Anharmonic zero-point energy of BrCO

In dimensionless normal coordinates q ∈ ℝ³, without rotational and Coriolis terms, model BrCO by H = Σωᵢ(pᵢ² + qᵢ²)/2 + V₃ + V₄ + Σqᵢ⁶, with pᵢ = −i∂ᵢ. In cm⁻¹, ω₁ = 2037 (C–O stretch), ω₂ = 438 (bend) and ω₃ = 163 (C–Br stretch), and

V₃ = −126q₁³ + 27q₁²q₂ + 40q₁²q₃ + 184q₁q₂² − 101q₁q₂q₃ − 21q₂³ − 46q₂²q₃ − 13q₂q₃² − 26q₃³,
V₄ = 9.3q₁⁴ − 44q₁²q₂² + 25q₁²q₂q₃ + 1.4q₁²q₃² + 7.3q₂⁴ − 5.4q₂³q₃ + 5.9q₂²q₃² + 6.5q₂q₃³ + 4q₃⁴.

These are the leading terms, rounded, of a fit to B3LYP/def2-TZVPP gradients, and the sextic wall is added by hand. Bound the lowest eigenvalue E. All claims are about this model, not about experiment.

Bounds, including any figure marked "at least", are rounded outwards (lower ones down, upper ones up), and the threshold for t is rounded up. Widths and percentages come from the printed numbers.

The wall is needed. Without it, the potential along q = t(−1, −1, 0) is 1237.5t² − 64t³ − 27.4t⁴, negative beyond t = 5.66, so a wave packet moved out there has arbitrarily low energy.

The harmonic ground state has energy 1319, plus ¾(9.3 + 7.3 + 4) + ¼(−44 + 1.4 + 5.9) = 6.275 from V₄ and 5.625 from the wall. So E ≤ 1330.9. At second order, V₃'s mean slopes lower this by 97²/4074 + 24.5²/876 + 42²/326 = 8.41, and its three-quantum states by 7.33 (2.91 from q₁q₂²). The result, 1315.16, is no bound.

For polynomials Wᵢ(q), ‖(∂ᵢ + Wᵢ)ψ‖² ≥ 0 says that pᵢ² ≥ ∂ᵢWᵢ − Wᵢ². So E ≥ L if the potential plus Σωᵢ(∂ᵢWᵢ − Wᵢ²)/2 − L is a sum of squares. A semidefinite program finds W and a Gram matrix of size 20, which are then made exact and checked. The slack is the distance from L to the best upper bound, 1317.07, relative to the 13.8 by which the harmonic state lies above that.

terms in Wᵢ | coefficients | L | slack | time
linear | 12 | 876.8 | 3190% | 100 ms
linear, and qᵢ², qᵢ³ | 18 | 1093.2 | 1620% | 90 ms
any quadratic (without qᵢ³) | 30 | 1217.7 | 720% | 100 ms
cubic in qᵢ and one other mode | 48 | 1285.6 | 228% | 100 ms
any cubic | 60 | 1313.8 | 24% | 200 ms

Ritz's method gives E ≤ 1323.33 with up to 2 quanta (10 states), 1317.28 with up to 4 quanta (35 states), 1317.09 with up to 6 quanta (84 states) and 1317.07 with up to 14 quanta (680 states).

The last certificate's largest terms are

W₁ ≈ 0.999q₁ − 0.061q₁² + 0.06q₂² − 0.046 − 0.036q₂q₃
W₂ ≈ 0.993q₂ + 0.143q₁q₂ − 0.087q₂q₃ − 0.05q₁q₃ − 0.046q₂²
W₃ ≈ 1.018q₃ − 0.138 − 0.138q₃² − 0.046q₂² − 0.044q₁q₂

To first order, 184q₁q₂² calls for 2·184/2913 = 0.13 as the coefficient of q₁q₂ in W₂; the optimum has 0.14. The dual program is a relaxation: it minimizes the energy over moments of q that obey just these inequalities. The next table gives the fall in L when one Wᵢ alone is kept linear, and uncertified moments for linear W / cubic W / the best Ritz state.

mode | loss | ⟨q⟩ | ⟨q²⟩ | ⟨q⁴⟩
1 (2037) | 250 | −0.114 / 0.045 / 0.044 | 0.713 / 0.508 / 0.506 | 6.45 / 0.77 / 0.77
2 (438) | 16 | 0.022 / 0.051 / 0.047 | 1.243 / 0.521 / 0.512 | 16.62 / 0.83 / 0.79
3 (163) | 9.8 | 0.158 / 0.217 / 0.195 | 1.109 / 0.555 / 0.520 | 6.18 / 0.90 / 0.81

Of the first row's slack, the second row (one-mode terms) removes 49%, and the fourth (those and pairs of modes) 93%. For this model of BrCO, 1313.8 ≤ E ≤ 1317.07, a width of 0.25% of E. The harmonic value 1319 is too high by at least 1.9, and the second-order one is not excluded. With the wall raised from 1, the same methods give [1321.2, 1327.8] (width 6.6) at 3 and [1341, 1356] (width 15) at 10.

Gaps and ratios use the printed bounds unless stated. Intermediate decimals and uncertified values are each rounded from full precision, but the second-order result uses the printed terms. The final lower bound is the row 'any cubic', and needs its whole certificate, not just the terms printed.